Ground state of 16 particles with the Coulomb repulsion 1/r on a sphere under gravity

16 identical classical particles lie on the sphere ρ² + z² = 1, each with the energy U = 5(1 + z) (ρ is the distance from the z axis). Each of the 120 pairs adds v = 1/r, with r the straight-line distance. Enclose the lowest energy E₀ over all configurations.

Bounds are rounded outwards (lower ones down, upper ones up). Gaps come from the printed bounds, and shares of the gap are rounded so that they add up.

The tangent in r² at r = 1.46 gives v ≥ 1.0273 − 0.16067r² (rounded outwards). All points lie in a ball of squared radius 1, so Σ_pairs r² ≤ 256, while U ≥ 0, and E₀ ≥ 82.1.

The best of 600 numerical descents (point group Cs), with its particles grouped by place on the meridian, and with distances and energies from the unrounded positions:
particles | ρ | z | azimuths φ (°) | nearest r | ΣU | Σv within
7 | 0.98 to 1 | −0.17 to −0.003 | 0 55 101 150 210 259 305 | 0.71 to 0.76 | 32.0045 | 16.2444
7 | 0.64 to 0.82 | −0.77 to −0.57 | 26 77 130 180 230 283 334 | 0.62 to 0.67 | 11.3447 | 21.7934
2 | 0.28 | −0.96 | 0 180 | 0.559 | 0.3994 | 1.7874
Pairs between rows add 41.9365 (1 with 2), 10.5050 (1 with 3), 18.0596 (2 with 3). The total, verified and rounded up, gives E₀ ≤ 154.075.

Let K(x, x′) = Σ_m K_m(s, s′) cos m(φ − φ′), s being the place on the meridian. If each K_m is a positive semidefinite form in a few functions of s, then Σ_ij K, with i = j included, is a sum of squares. Subtracting it and sharing the one-body terms among the pairs gives E₀ ≥ 120 min [v − 2K(x, x′) + W(x) + W(x′)] with W = [U − K(x, x)]/15. With functions adapted to the trial configuration above, a semidefinite program picks K at sampled positions, and the minimum is then bounded rigorously on small cells that cover all positions. Its dual, the relaxed optimum, is a pair distribution that no configuration need have. The table gives its (uncertified) particle count and mean z in zones cut midway between the rows above. Gaps are relative to 16a|v′(a)| = 24.4, with a = 0.657 the median nearest distance.
functions for m = 0, 1, … | relaxed optimum | lower bound | gap | seconds
4 2 1 | 4.81 at −0.15, 7.55 at −0.54, 3.64 at −0.97 | 144.57 | 39% | 4.5
6 3 2 1 1 | 3.49 at 0.07, 9.25 at −0.54, 3.26 at −0.95 | 149.97 | 17% | 5.7
7 5 4 3 2 1 1 | 5.96 at −0.07, 8.02 at −0.64, 2.02 at −0.94 | 153.322 | 3.1% | 8.2
10 8 7 6 4 4 3 1 1 | 6.99 at −0.09, 6.14 at −0.65, 2.87 at −0.93 | 153.962 | 0.46% | 12
13 11 10 9 8 7 6 5 4 3 1 1 | 6.71 at −0.07, 6.97 at −0.65, 2.32 at −0.95 | 154.000 | 0.31% | 23

A harmonic costs nothing on a thin ring where its own sum vanishes. On the trial's first row of 7, the unrounded angles give Σ_ij cos m(φ − φ′) = 0.0003, 0.32, 0.02, 0.0006, 1.8, 0.002, 41.69, 0.07, 5.98, 0.47, 0.12 for m = 1 to 11. Of the best kernel's gap of 0.075 (with shares from unrounded values), 16% is the trial's Σ_ij K, led by m = 0 (6%) and m = 2 (3%). Passing from sampled positions to whole cells loses 54%, and the rest is pairs above the minimum.

The number n of particles with z > cos(5π/8) ≈ −0.383 is 7 in the trial and 6.71 in the best kernel's relaxed optimum. Once n is fixed, pairs with two, one or no particles there can have separate minima. For n = 7 a new kernel gives 21 × 1.28366 + 63 × 1.283525 + 36 × 1.283176 ≥ 154.013. One more kernel is made for n = 0 to 6 together and one for n = 8 to 16 together (59 s in all), and each n takes the best bound from any kernel, the earlier ones included:
n | E, at least
0 to 2 | 154.078
3 | 154.063
4 | 154.048
5 | 154.033
6 | 154.020
7 | 154.013
8 | 154.030
9 | 154.067
10 to 16 | 154.103
Bounds above 154.075 rule out all but n = 3 to 9 for a ground state. In all, 154.013 ≤ E₀ ≤ 154.075, a gap of 0.25% against the tangent's 295%.